Density-matrix bounds for 4-pyrone (C₅H₄O₂) as the C1–O1 bond stretches, (10e, 9o)

The model geometry is planar C2v, with these bond lengths in Å: C1–O1 1.22; C1–C2, C1–C5 1.46; C2–C3, C4–C5 1.34; C3–O2, C4–O2 1.34; C2–H1, C5–H4 1.08; C3–H2, C4–H3 1.08. Angles: C5–C1–C2 112°, C3–C2–C1 121°, H1–C2–C1 118°, H2–C3–C2 124°. From there C1–O1 is set to r = 1, 1.22, 1.5, 1.8, 2.1, 2.4 and 3.1 Å, the pieces moving rigidly. At each point H is the Coulomb Hamiltonian of 10 electrons in the 9 natural orbitals of a ¹A₁ CASSCF/6-31G solution, with 20 inner orbitals (12 a₁, 8 b₂) kept full. This finite model is defined by its integrals in double precision, and its lower bounds say nothing about the continuum.

Orbitals at 1.22 Å (C2v labels; main atomic weights):
1 (b₁): π(C3–O2, C4–O2); O2 2p 86%, C3/C4 2p 14%
2 (a₁): σ(C1–O1); O1 2p 64%, C1 2p 25%
3 (b₁): π(C–O, C–C); C1 2p 37%, C2/C5 2p 28%, O1 2p 26%
4 (a₂): π(C2–C3, C4–C5); C3/C4 2p 53%, C2/C5 2p 47%
5 (b₁): mixed π; O1 2p 40%, C2/C5 2p 30%
6 (b₁): π*(C–O, C–C); C3/C4 2p 40%, C1 2p 21%, O1 2p 20%
7 (a₂): π*(C2–C3, C4–C5); C2/C5 2p 53%, C3/C4 2p 47%
8 (b₁): π*(C–O, C–C); C1 2p 35%, C2/C5 2p 31%, C3/C4 2p 15%
9 (a₁): σ*(C1–O1); C1 2p 29%, O1 2p 25%, C1 2s 23%, non-valence 10%

E(r) is H's lowest singlet eigenvalue, in millihartree (mEh) from −341.202 hartree. The correlation energy will mean its depth below the restricted Hartree–Fock solution of H that is reached from Φ, the closed-shell determinant of these orbitals with most weight in that state. How do the lower bounds hold up along this path, and do MP2 or coupled cluster fall below them?

Energy bounds are rounded outwards (lower ones down, upper ones up), and MP2, CCSD and CCSD(T) energies towards E. The bounds' gaps, and the percentages that follow, come from the printed numbers.

⟨H⟩ is linear in the one- and two-electron density matrices (the moments), so its minimum under conditions that every state obeys is a lower bound, here certified in interval arithmetic. The minimizing moments are called the optimum. With annihilators a, occupations n = a†a and their total N, ⟨B†B⟩ ≥ 0 for any linear combination B of monomials aa (D), a†a† (Q) or a†a (G). For aaa (T1) or a†aa (T2), the three-electron terms cancel in ⟨B†B + BB†⟩ ≥ 0. The moments are spin-invariant, and obey the sum rules ⟨X(N − 10)⟩ = ⟨XS_z⟩ = 0 for X = 1 or a†a.

Full CI gives the trial state Ψ (¹A₁), which is numerically exact, so the gaps below are the lower bounds' own slack.
r | natural occupations | weight of Φ | correlation energy | E ≤
1 Å | 2.00 1.99 1.97 1.92 1.92 0.09 0.08 0.03 0.01 | 0.90 | 112 | 17.330
1.22 Å | 2.00 1.98 1.95 1.92 1.91 0.10 0.09 0.05 0.02 | 0.88 | 134 | −135.140
1.5 Å | 1.99 1.94 1.94 1.92 1.85 0.16 0.09 0.06 0.06 | 0.83 | 166 | −97.427
1.8 Å | 1.99 1.94 1.91 1.87 1.72 0.28 0.13 0.09 0.06 | 0.75 | 186 | −18.92
2.1 Å | 1.99 1.93 1.91 1.72 1.46 0.54 0.29 0.10 0.07 | 0.58 | 183 | 37.18
2.4 Å | 2.00 1.93 1.90 1.48 1.20 0.79 0.52 0.10 0.07 | 0.39 | 184 | 63.65
3.1 Å | 2.00 1.93 1.90 1.15 1.03 0.97 0.85 0.10 0.08 | 0.21 | 199 | 77.49

Lower bounds, with each gap as a share of the correlation energy:
r | DQ | DQG | DQG+T1 | DQG+T1+T2
1 Å | −344 (323%) | 9.99 (6.6%) | 15.03 (2.1%) | 17.176 (0.14%)
1.22 Å | −851 (534%) | −146.62 (8.6%) | −138.90 (2.8%) | −135.563 (0.32%)
1.5 Å | −1170 (646%) | −115.92 (11%) | −104.29 (4.1%) | −98.796 (0.82%)
1.8 Å | −1253 (663%) | −45.7 (14%) | −30.27 (6.1%) | −22.31 (1.8%)
2.1 Å | −1250 (703%) | 6.8 (17%) | 23.49 (7.5%) | 32.60 (2.5%)
2.4 Å | −1227 (701%) | 35.0 (16%) | 51.93 (6.4%) | 59.31 (2.4%)
3.1 Å | −1189 (636%) | 54.9 (11%) | 69.57 (4.0%) | 74.71 (1.4%)
mean seconds | 0.2 | 0.3 | 1 | 6.4

Next is the DQG optimum, uncertified. An eigenvalue is the least value of a condition's mean square over B with coefficients of norm 1 (– if above −10⁻⁵).
r | DQG gap | largest difference from Ψ's occupations | T1 eigenvalue | T2 eigenvalue | gap closed by T1
1 Å | 7.34 | 0.0073 | −0.0084 | −0.013 | 69%
1.22 Å | 11.48 | 0.015 | −0.012 | −0.017 | 67%
1.5 Å | 18.493 | 0.030 | −0.017 | −0.024 | 63%
1.8 Å | 26.78 | 0.022 | −0.024 | −0.035 | 58%
2.1 Å | 30.38 | 0.060 | −0.042 | −0.056 | 55%
2.4 Å | 28.65 | 0.10 | −0.056 | −0.079 | 59%
3.1 Å | 22.59 | 0.11 | −0.062 | −0.10 | 65%

At 1.22 Å, Ψ has the leading weights |222220000⟩ 0.878, |222111100⟩ 0.017, |222202000⟩ 0.014 (digits are occupations of that point's natural orbitals, in order). The DQG optimum violates T1, for example on orbitals 2 [σ(C1–O1)], 3 [π(C–O, C–C)] and 9 [σ*(C1–O1)]. Take B₁ = a₉↓a₃↑a₂↑ and B₂ = a₉↑a₃↓a₂↑ (braces are anticommutators).
rounded mean of | Ψ | DQG
{B₁†, B₁} = n₂↑n₃↑n₉↓ + (1−n₂↑)(1−n₃↑)(1−n₉↓) = 1 − n₂↑ − n₃↑ − n₉↓ + n₂↑n₃↑ + n₂↑n₉↓ + n₃↑n₉↓ | 0.0047 | 0.0027
{B₂†, B₂} = n₂↑n₃↓n₉↑ + (1−n₂↑)(1−n₃↓)(1−n₉↑) | 0.0007 | 0.0010
{B₁†, B₂} = [n₂↑ + (1−n₂↑)]a†₃↑a†₉↓a₉↑a₃↓ = a†₃↑a†₉↓a₉↑a₃↓ | 0.0008 | 0.0028
In the last column the cross term's size exceeds the Cauchy–Schwarz limit √(0.0027×0.0010) = 0.0016. For B = B₁ − B₂, ⟨B†B + BB†⟩ = 0.0027 + 0.0010 − 2×0.0028 = −0.0019, against 0.0038 in Ψ. Alone, this 2×2 block gains next to nothing.

That optimum also violates T2, for example on orbitals 2 [σ(C1–O1)], 4 [π(C2–C3, C4–C5)] and 9 [σ*(C1–O1)]. For B = a†₄↑a₉↑a₂↑, {B†, B} = n₂↑(1−n₄↑)n₉↑ + (1−n₂↑)n₄↑(1−n₉↑) = n₄↑ − n₂↑n₄↑ + n₂↑n₉↑ − n₄↑n₉↑ has the mean 0.0005 in Ψ, but −0.0010 in that optimum. Alone, this inequality gains next to nothing.

At 2.1 Å, where the DQG gap is largest in mEh, Ψ has the leading weights |222220000⟩ 0.575, |222202000⟩ 0.159, |222111100⟩ 0.066. The DQG optimum violates T1, for example on orbitals 4 [σ(C1–O1)], 5 [π(C1–O1)] and 7 [σ*(C1–O1)]. Take B₁ = a₇↑a₅↑a₄↓ and B₂ = a₇↑a₅↓a₄↑.
rounded mean of | Ψ | DQG
{B₁†, B₁} = n₄↓n₅↑n₇↑ + (1−n₄↓)(1−n₅↑)(1−n₇↑) = 1 − n₄↓ − n₅↑ − n₇↑ + n₄↓n₅↑ + n₄↓n₇↑ + n₅↑n₇↑ | 0.037 | 0.053
{B₂†, B₂} = n₄↑n₅↓n₇↑ + (1−n₄↑)(1−n₅↓)(1−n₇↑) | 0.039 | 0.015
{B₁†, B₂} = [n₇↑ + (1−n₇↑)]a†₄↓a†₅↑a₅↓a₄↑ = a†₄↓a†₅↑a₅↓a₄↑ | −0.036 | −0.046
In the last column the cross term's size exceeds the Cauchy–Schwarz limit √(0.053×0.015) = 0.028. For B = B₁ + B₂, ⟨B†B + BB†⟩ = 0.053 + 0.015 − 2×0.046 = −0.024, against 0.004 in Ψ. Alone, this 2×2 block gives E ≥ 7.4, closing 2.0% of the gap.

That optimum also violates T2, for example on orbitals 4 [σ(C1–O1)], 6 [π*(C1–O1)] and 7 [σ*(C1–O1)]. For B = a†₆↓a₇↑a₄↑, {B†, B} = n₄↑(1−n₆↓)n₇↑ + (1−n₄↑)n₆↓(1−n₇↑) = n₆↓ − n₄↑n₆↓ + n₄↑n₇↑ − n₆↓n₇↑ has the mean 0.003 in Ψ, but −0.018 in that optimum. Alone, this inequality gives E ≥ 7.2, closing 1.3% of the gap.

At 3.1 Å, Ψ has the leading weights |222220000⟩ 0.213, |222111100⟩ 0.211, |222202000⟩ 0.193. The DQG optimum violates T2, for example on orbitals 4 [σ(C1–O1)], 5 [π(C1–O1)], 6 [π*(C1–O1)] and 7 [σ*(C1–O1)]. Take B₁ = a†₅↓a₆↑a₄↑ and B₂ = a†₄↓a₇↑a₄↑.
rounded mean of | Ψ | DQG
{B₁†, B₁} = n₄↑(1−n₅↓)n₆↑ + (1−n₄↑)n₅↓(1−n₆↑) = n₅↓ − n₄↑n₅↓ + n₄↑n₆↑ − n₅↓n₆↑ | 0.371 | 0.455
{B₂†, B₂} = n₄↑(1−n₄↓)n₇↑ + (1−n₄↑)n₄↓(1−n₇↑) | 0.158 | 0.034
{B₁†, B₂} = −[n₄↑ + (1−n₄↑)]a†₄↓a†₆↑a₇↑a₅↓ = −a†₄↓a†₆↑a₇↑a₅↓ | 0.235 | 0.189
In the last column the cross term's size exceeds the Cauchy–Schwarz limit √(0.455×0.034) = 0.124. For B = B₁ − 2B₂, ⟨B†B + BB†⟩ = 0.455 + 4×0.034 − 4×0.189 = −0.165, against 0.063 in Ψ. Alone, this 2×2 block, the better of two tried, gives E ≥ 55.2, closing 1.3% of the gap.

MP2, CCSD (iterated from the CISD amplitudes) and CCSD(T) are floating-point values for the same H, on the restricted Hartree–Fock solution that Φ relaxes to. A value below a lower bound is marked with the first rung that shows it. A – means that the method was not run, the reference being too poor, or did not converge. A ? means that the printed bounds do not decide. Unmarked values lie above E.
r | HOMO–LUMO gap (hartree) | MP2 | CCSD | CCSD(T)
1 Å | 0.55 | 51.4 | 18.07 | 17.54
1.22 Å | 0.52 | −98.3 | −133.51 | −134.62
1.5 Å | 0.44 | −53.3 | −92.4 | −96.30
1.8 Å | 0.40 | 74.8 | −4.3 | −21.3 ?
2.1 Å | 0.42 | 163.8 | 60.0 | 27.5 < DQG+T1+T2
2.4 Å | 0.40 | 201.5 | 89.2 | 48.9 < DQG+T1
3.1 Å | 0.39 | 236.1 | – | –
CCSD(T) is below this H's exact energy at 2.1 Å and 2.4 Å, at 2.4 Å by at least 59.31 − 48.9 = 10.41 mEh (5.7% of the correlation energy).

One point's lower bound and another's upper bound enclose E(3.1 Å) − E(1.22 Å), which the trial energies put at 212.63.
conditions | at least | at most | width over that
DQG | 54.9 − (−135.140) = 190.04 | 77.49 − (−146.62) = 224.11 | 16%
DQG+T1 | 69.57 − (−135.140) = 204.71 | 77.49 − (−138.90) = 216.39 | 5.5%
DQG+T1+T2 | 74.71 − (−135.140) = 209.85 | 77.49 − (−135.563) = 213.053 | 1.5%
DQG proves that 1.22 Å is the lowest of these points in this orbital space, whereas DQ cannot rule out 1 Å, 1.5 Å, 1.8 Å, 2.1 Å, 2.4 Å or 3.1 Å.